Which solvable potential comes closest to the Debye-screened Cornell potential for bottom–charm mesons?

In the continuum in three dimensions, H = −0.4∇² + V(r), in GeV and GeV⁻¹, for a reduced mass of 1.25, with V(r) = −0.5e^(−0.1r)/r + 2(1 − e^(−0.1r)). With n radial nodes, bound the levels (n = 0, ℓ = 0), (n = 0, ℓ = 1), (n = 1, ℓ = 1) and (n = 2, ℓ = 0) by pointwise comparison with solvable potentials. Errors, in brackets, are relative to the binding energy below V(∞) = 2.

Bounds are rounded outwards (lower ones down, upper ones up). Errors and the gap come from the printed numbers.

Let U be V plus the centrifugal term. If U − W ≥ c everywhere, min–max puts each level above c plus W's level, and U − W ≤ c puts it below. Each c is proved in interval arithmetic, for rounded parameters. Only some of the forms tried are listed. On each side the last is the best, leaving aside any that barely improves on a simpler one. Errors are measured from the middle of the node count's interval.

For n = 0, ℓ = 0, U = −0.5e^(−0.1r)/r + 2(1 − e^(−0.1r)), and a validated node count gives 0.2087 < E < 0.2088.
- The Coulomb form, W = 0.4[s(s − 1)/r² − b/r], has the level 0.4[−b²/(2n + 2s)²]. With s = 1 and b = 1.8: W = −0.72/r and U − W ≥ 0.4556, tightest at r ≈ 1.1. Adding 0.4[−(1.8/2)²] ≈ −0.3240 gives E ≥ 0.131 (4.3%).
- From below, the search found no gain from moving s away from 1 in the Coulomb form.
- The oscillator form, W = 0.4[s(s − 1)/r² + b²r²], has the level 0.4[b(4n + 2s + 1)]. With s = 1 and b = 0.478: W = 0.0913936r² and U − W ≤ −0.198, tightest at r ≈ 1.8. Adding 0.4[0.478·3] ≈ 0.574 gives E ≤ 0.38 (9.6%).
- The trigonometric Rosen–Morse form, W = 0.4[s(s − 1)α²/sin²(αr) − bα cot(αr)], has the level 0.4[−b²/(2n + 2s)² + α²(n + s)²] inside a wall at π/α. With α = 0.67, s = 1.04 and b = 1.51: W = 0.007469696/sin²(0.67r) − 0.40468 cot(0.67r) and U − W ≤ 0.2452, tightest at r ≈ 0.37 and 2.0. Adding 0.4[0.6968² − (1.51/2.08)²] ≈ −0.0166 gives E ≤ 0.229 (1.1%).
- From above, the search found no gain from moving s away from 1 in the oscillator form.
The gap is 5.5%. This is how far the two best curves lie from U:
r | 0.32 | 0.73 | 1.4 | 2.3 | 3.4
probability inside r | 2% | 15% | 51% | 85% | 98%
Coulomb, below | 0.344 | 0.035 | 0.009 | 0.096 | 0.228
trigonometric Rosen–Morse, above | 0.002 | 0.015 | 0.009 | 0.002 | 0.132

For n = 0, ℓ = 1, U = −0.5e^(−0.1r)/r + 2(1 − e^(−0.1r)) + 0.8/r², and a validated node count gives 0.60387 < E < 0.60388.
- Coulomb, with s = 2 and b = 3.42: W = 0.8/r² − 1.368/r and U − W ≥ 0.8327, tightest at r ≈ 2.4. Adding 0.4[−(3.42/4)²] ≈ −0.2924 gives E ≥ 0.540 (4.6%).
- The Pöschl–Teller form, W = 0.4[α²s(s − 1)/sinh²(αr) − α²b(b + 1) sech²(αr)], has the level 0.4[−α²(b − s − 2n)²] if b > s + 2n. With α = 0.29, s = 1.66 and b = 4.6: W = 0.036855984/sinh²(0.29r) − 0.8665664 sech²(0.29r) and U − W ≥ 0.88501, tightest at r ≈ 1.4 and 3.3. Adding 0.4[−(0.29·2.94)²] ≈ −0.29077 gives E ≥ 0.5942 (0.69%).
- Oscillator, with s = 2 and b = 0.3: W = 0.8/r² + 0.036r² and U − W ≤ 0.0718, tightest at r ≈ 2.9. Adding 0.4[0.3·5] ≈ 0.6000 gives E ≤ 0.672 (4.9%).
- Pöschl–Teller, with α = 0.16, s = 2 and b = 13.5: W = 0.02048/sinh²(0.16r) − 2.00448 sech²(0.16r) and U − W ≤ 2.011, tightest at r ≈ 2.7. Adding 0.4[−(0.16·11.5)²] ≈ −1.3542 gives E ≤ 0.657 (3.8%).
- Trigonometric Rosen–Morse, with α = 0.35, s = 2.33 and b = 3.35: W = 0.1518461/sin²(0.35r) − 0.469 cot(0.35r) and U − W ≤ 0.55271, tightest at r ≈ 1.4 and 3.5. Adding 0.4[0.8155² − (3.35/4.66)²] ≈ 0.05930 gives E ≤ 0.6121 (0.59%).

For n = 1, ℓ = 1, U = −0.5e^(−0.1r)/r + 2(1 − e^(−0.1r)) + 0.8/r², and a validated node count gives 0.9335 < E < 0.9336.
- Coulomb, with s = 2 and b = 5.29: W = 0.8/r² − 2.116/r and U − W ≥ 1.094, tightest at r ≈ 3.4. Adding 0.4[−(5.29/6)²] ≈ −0.311 gives E ≥ 0.78 (14%).
- Pöschl–Teller, with α = 0.21, s = 1.61 and b = 7.41: W = 0.017324244/sinh²(0.21r) − 1.099291284 sech²(0.21r) and U − W ≥ 1.1728, tightest at r ≈ 1.4 and 5.5. Adding 0.4[−(0.21·3.8)²] ≈ −0.2547 gives E ≥ 0.918 (1.5%).
- Oscillator, with s = 2 and b = 0.19: W = 0.8/r² + 0.01444r² and U − W ≤ 0.366, tightest at r ≈ 4.9. Adding 0.4[0.19·9] ≈ 0.684 gives E ≤ 1.05 (11%).
- Pöschl–Teller, with α = 0.12, s = 2 and b = 17.1: W = 0.01152/sinh²(0.12r) − 1.7827776 sech²(0.12r) and U − W ≤ 2.0083, tightest at r ≈ 4.2 and ∞. Adding 0.4[−(0.12·13.1)²] ≈ −0.9885 gives E ≤ 1.020 (8.1%).
- Trigonometric Rosen–Morse, with α = 0.26, s = 2.54 and b = 4.6: W = 0.105769664/sin²(0.26r) − 0.4784 cot(0.26r) and U − W ≤ 0.7802, tightest at r ≈ 1.4 and 5.6. Adding 0.4[0.9204² − (4.6/7.08)²] ≈ 0.1700 gives E ≤ 0.951 (1.6%).

For n = 2, ℓ = 0, U = −0.5e^(−0.1r)/r + 2(1 − e^(−0.1r)), and a validated node count gives 1.0195 < E < 1.0196.
- Coulomb, with s = 1 and b = 5.3: W = −2.12/r and U − W ≥ 1.0953, tightest at r ≈ 3.4. Adding 0.4[−(5.3/6)²] ≈ −0.3121 gives E ≥ 0.783 (24%).
- Pöschl–Teller, with α = 0.29, s = 0.65 and b = 6.48: W = −0.0076531/sinh²(0.29r) − 1.630544256 sech²(0.29r) and U − W ≥ 1.0426, tightest at r ≈ 0.36 and 5.6. Adding 0.4[−(0.29·1.83)²] ≈ −0.1127 gives E ≥ 0.929 (9.2%).
- Oscillator, with s = 1 and b = 0.164: W = 0.0107584r² and U − W ≤ 0.4701, tightest at r ≈ 5.8. Adding 0.4[0.164·11] ≈ 0.7216 gives E ≤ 1.192 (18%).
- Pöschl–Teller, with α = 0.11, s = 1 and b = 18.3: W = −1.7094396 sech²(0.11r) and U − W ≤ 2.0076, tightest at r ≈ 4.9 and ∞. Adding 0.4[−(0.11·13.3)²] ≈ −0.8561 gives E ≤ 1.152 (14%).
- Trigonometric Rosen–Morse, with α = 0.28, s = 1.48 and b = 3.39: W = 0.022278144/sin²(0.28r) − 0.37968 cot(0.28r) and U − W ≤ 0.7955, tightest at r ≈ 0.73 and 6.4. Adding 0.4[0.9744² − (3.39/6.96)²] ≈ 0.2849 gives E ≤ 1.081 (6.3%).

By these comparisons, the step from (n = 1, ℓ = 1) up to (n = 2, ℓ = 0) is between −0.03 and 0.17, which leaves their order open.